A two-dimensional exciton moving across a magnetic field

An electron and a hole with mass ratio m_h/m_e = 1 have pseudomomentum K = 1 across a field B = 4, which puts their guiding centres K/B = 0.25 apart. In units with reduced mass and Coulomb coupling 1, their relative motion has H = ½p² + 2(x − 0.25)² + 2y² − 1/r. Enclose E, the lowest level with even parity under y → −y, in the 2D continuum.

Bounds, including intermediate ones, are rounded outwards (lower ones down, upper ones up). Gaps and percentages come from the printed numbers.

Expanded, H = H₀ − 1/r with H₀ = ½p² + 2r² − x + 0.125. Its normal modes have Ω = 2 along x; Ω = 2 along y. So its spectrum in the sector starts at E₀ = 2.

Dropping the harmonic terms leaves the Coulomb level n = 1/2, so E ≥ −2. Giving 0.43p² to the attraction puts its level n = 1/2 at −2/0.86. Then H₀ − 0.43p² starts at 2·√0.14 ≥ 0.748. Together, E ≥ −1.578. From above, the trial function e^(−λr) with n, abs(m) = 1/2, 0 has ⟨H⟩ = 0.5λ² − 2λ + 0.125 + 3/λ², and λ = 2.4 gives E ≤ −1.274.

To prove E ≥ ε, show that H − ε has no negative eigenvalue. For a share t of the kinetic energy, write H − ε = [t(p² + λ²)/2 − 1/r] + W. The bracket is diagonal in the Sturmians, which are Coulomb functions with the common exponent λ and ⟨1/r⟩ = 1. Its entries are tλn − 1, with n = radial nodes + |m| + ½, so only the first few are negative. If W ≥ 0, then W ≥ WP(PWP)⁻¹PW for any projector P (Aronszajn), and with P on a few Sturmians that leaves a finite matrix. For one function φ, with w = ⟨s, Wφ⟩ on each Sturmian s, the determinant changes sign, so that one negative eigenvalue is lifted, if ⟨φ, Wφ⟩ + Σw²/(tλn − 1) < 0. Sturmians left out of a table have w = 0.

Take t = 0.589, λ = 3 and ε = −1.374. Then H₀ − 0.2945p² starts at 2·√0.411 ≥ 1.2821. That is at least ε + tλ²/2 = 1.2765, so W ≥ 0. For the single Sturmian φ with n, abs(m) = 1/2, 0,
  Wφ = [0.6165/r − 3.001 + 2r² − x]φ.
The table has each operator's element between s and φ at λ = 1. By scaling, w is their sum with the weights −3.001/3 ≈ −1.0003, 2/3³ ≈ 0.074074 and −1/3² ≈ −0.11111, plus 0.6165 for s = φ.
s (n, abs(m)) | overlap | r² | x | w | tλn − 1 | w²/(tλn − 1)
1/2, 0 | 1/2 | 3/4 | 0 | 0.1719 | −0.1165 | −0.2536
3/2, 0 | −1/2 | −9/4 | 0 | 0.3335 | 1.6505 | 0.06739
3/2, 1 | 0 | 0 | 3/4 | −0.08333 | 1.6505 | 0.004207
5/2, 0 | 0 | 9/4 | 0 | 0.1667 | 3.4175 | 0.008131
5/2, 1 | 0 | 0 | −√3/4 | 0.04811 | 3.4175 | 6.8e-4
7/2, 0 | 0 | −3/4 | 0 | −0.05556 | 5.1845 | 6.0e-4
The last column and ⟨φ, Wφ⟩ = 0.1719 add up to −6.9e-4 < 0. That lifts the bracket's only negative entry, so E ≥ −1.374.

Now P takes all Sturmians with n ≤ N. The upper bound is Rayleigh–Ritz's in the same shells, with its own λ, and both are checked in interval arithmetic.
N | functions | λ | t | lower | upper | gap/binding | seconds, given λ
1/2 | 1 | 2.8 | 0.65 | −1.3694 | −1.274 | 0.028 | 0.01
3/2 | 3 | 4 | 0.369 | −1.3649 | −1.342 | 0.0068 | 0.01
5/2 | 6 | 3 | 0.5877 | −1.36110 | −1.3565 | 0.0014 | 0.02
9/2 | 15 | 3 | 0.5877 | −1.360746 | −1.36058 | 4.9e-5 | 0.02
13/2 | 28 | 4 | 0.3687 | −1.3606901 | −1.3606799 | 3.0e-6 | 0.03
19/2 | 55 | 6 | 0.17 | −1.360684307 | −1.360684225 | 2.4e-8 | 0.02
The binding energy obeys 3.360684225 ≤ E₀ − E ≤ 3.360684307, and relative gaps use its lower end. The earlier lower bounds fall short of the best upper one by 19% (free atom), 6.5% (shared kinetic energy) and 0.40% (one-function projection).

Perturbation theory from −2 adds 0.875 at first order, and −159/256 (|m| = 0) and −21/256 (|m| = 1) at second order. Its total, −1.828, is below the best lower bound by 14% of the binding energy.

Keeping only the lowest angular momenta, at N = 9/2 and the same λ, with t searched afresh:
max abs(m) | its weight in ψ at N = 19/2 (uncertified) | lower | upper
0 | 0.99371 | −1.3616 | −1.334
1 | 0.00626 | −1.360761 | −1.36041
2 | 2.6e-5 | −1.360748 | −1.36058
3 | 1.1e-7 | −1.360746 | −1.36058

The best Ritz function's moments (uncertified), with the first trial's in brackets, are ⟨1/r⟩ ≈ 4.64 (4.80), ⟨x²⟩ ≈ 0.117 (0.130), ⟨y²⟩ ≈ 0.112 (0.130) and ⟨x⟩ ≈ 0.0528 (0).

Other levels, bounded the same way:
sector | level | lower | upper | level − E ≥ | ≤
odd in y | 1 | 2.7103 | 2.7104 | 4.0709 | 4.0711

The sector's lowest level of H + gx is concave in g, and its slope is the mean ⟨x⟩. So the chords between lower bounds at ±g and E ≤ −1.360684225 enclose that mean.
g | lower at g | lower at −g | mean ≥ | ≤
0.3 | −1.347301363 | −1.379042063 | 0.044 | 0.062
0.03 | −1.359125488 | −1.362292814 | 0.0519 | 0.0537
0.003 | −1.360526193 | −1.360842919 | 0.05267 | 0.05290
The exciton's velocity is dE/dK = 1·(0.25 − ⟨x⟩), so 0.19710 ≤ dE/dK ≤ 0.19733, against 0.25 without the field.